Relaxation rate of a birth–death process with stimulated and spontaneous emission

A count n = 0, 1, 2, … rises by one at rate b(n) = 0.25(n + 1) (stimulated and spontaneous emission) and falls by one at rate d(n) = n + 40n/(n² + 4) (decay + substrate-inhibited removal). Bound the generator's gap Δ, with no cut-off on n.

Bounds are rounded outwards (lower ones down, upper ones up), and the constant B in Hardy's inequality is rounded up. Percentages come from the printed bounds.

For any observable f, the differences f(n+1) − f(n) decay under a tridiagonal matrix whose row n is −d(n), a(n) = b(n) + d(n+1), −b(n+1). Constants drop out, so its lowest level is Δ. A positive trial vector with successive ratios v(n) gives Chen's Barta-type bound Δ ≥ inf κ(n), κ = a(n) − d(n)/v(n−1) − b(n+1)v(n).
With v = 1, κ = (3n⁴ + 6n³ − 133n² − 136n + 700)/[4(n² + 2n + 5)(n² + 4)], and runs 8.75, 2.75, −1/52, −25/52, −41/116, −17/116, …. Its least value is at n = 3, and gives no bound.
With v = 7/3, κ = (20n⁵ + 47n⁴ + 2114n³ + 703n² + 6696n + 13580)/[84(n² + 2n + 5)(n² + 4)], and runs 97/12, 193/28, 5.50, 4.84, 4.50, 4.32, 4.22, 4.19, 4.21, 4.26, …. Its least value is at n = 7, so Δ ≥ 4.19.

From π(n+1)/π(n) = b(n)/d(n+1), the equilibrium π runs 0.972, 0.027, …, with median 0. Hardy's inequality gives Δ ≥ 1/(4B), where B is the largest product of a tail's probability and the resistance Σ1/(πb) between it and the median. From the unrounded π, the largest is 0.0282 × 4.12 for n ≥ 1. So Δ ≥ 1/(4 × 0.117) ≥ 2.13.

To force κ ≥ x, take p(n) = b(n+1)v(n) from the pivots p(n) = a(n) − x − b(n)d(n)/p(n−1). Long values of b, d and a are shown to five digits, but used unrounded:
n | b | d | a | p at x = 4.7, rounded down | at 4.8, up
0 | 0.25 | 0 | 9.25 | 4.55 | 4.45
1 | 0.5 | 9 | 12.5 | 6.81 | 6.69
2 | 0.75 | 12 | 675/52 | 6.95 | 6.84
3 | 1 | 159/13 | 13 | 6.54 | 6.42
4 | 1.25 | 12 | 1525/116 | 6.15 | 6.02
5 | 1.5 | 345/29 | 13.5 | 5.89 | 5.74
6 | 1.75 | 12 | 2975/212 | 5.76 | 5.58
7 | 2 | 651/53 | 250/17 | 5.74 | 5.51
8 | 2.25 | 216/17 | 1053/68 | 5.8 | 5.5
9 | 2.5 | 225/17 | 425/26 | 5.94 | 5.54
10 | 2.75 | 180/13 | 17.27 | 6.15 | 5.6
11 | 3 | 14.52 | 675/37 | 6.46 | 5.67
12 | 3.25 | 564/37 | 19.256 | 6.88 | 5.72
13 | 3.5 | 2769/173 | 20.3 | 7.45 | 5.71
14 | 3.75 | 16.8 | 21.370 | – | 5.54
15 | 4 | 4035/229 | 292/13 | – | 4.94
16 | 4.25 | 240/13 | 23.571 | – | 2.89
17 | 4.5 | 5661/293 | 2025/82 | – | −10.1
As p(13) ≥ (7/4)b(14), continue with v = 7/4. Then κ(14 + j) − 4.7 ≥ (135j⁵ + 7298j⁴ + 150059j³ + 1400512j² + 5160616j + 1797600)/[560(j² + 30j + 229)(j² + 28j + 200)] ≥ 0, so Δ ≥ 4.7. The pivot −10.1 shows that a finite block has a level at or below 4.8, so Δ ≤ 4.8.

The same two tests, with x optimized:
pivots kept | tail v | Δ ≥ | Δ ≤ | width over the best upper bound | seconds
4 | 7/3 | 4.19 | 7.41 | 67% | 0.2
7 | 7/3 | 4.19 | 6.09 | 40% | 0.2
11 | 19/9 | 4.50 | 5.11 | 13% | 0.2
15 | 5/3 | 4.7708 | 4.837 | 1.4% | 0.2
19 | 13/9 | 4.77998 | 4.7858 | 0.12% | 0.2
22 | 11/8 | 4.78022 | 4.78091 | 0.014% | 0.2
26 | 9/7 | 4.78026 | 4.78029 | <0.001% | 0.2

So 4.78026 ≤ Δ ≤ 4.78029, a width of under 0.001% of the upper bound. Hardy reaches 45% of that bound, and v = 7/3 reaches 88%. The test function n has ⟨b⟩/Var n ≈ 0.2574/0.03136, about 1.72 times that bound (uncertified).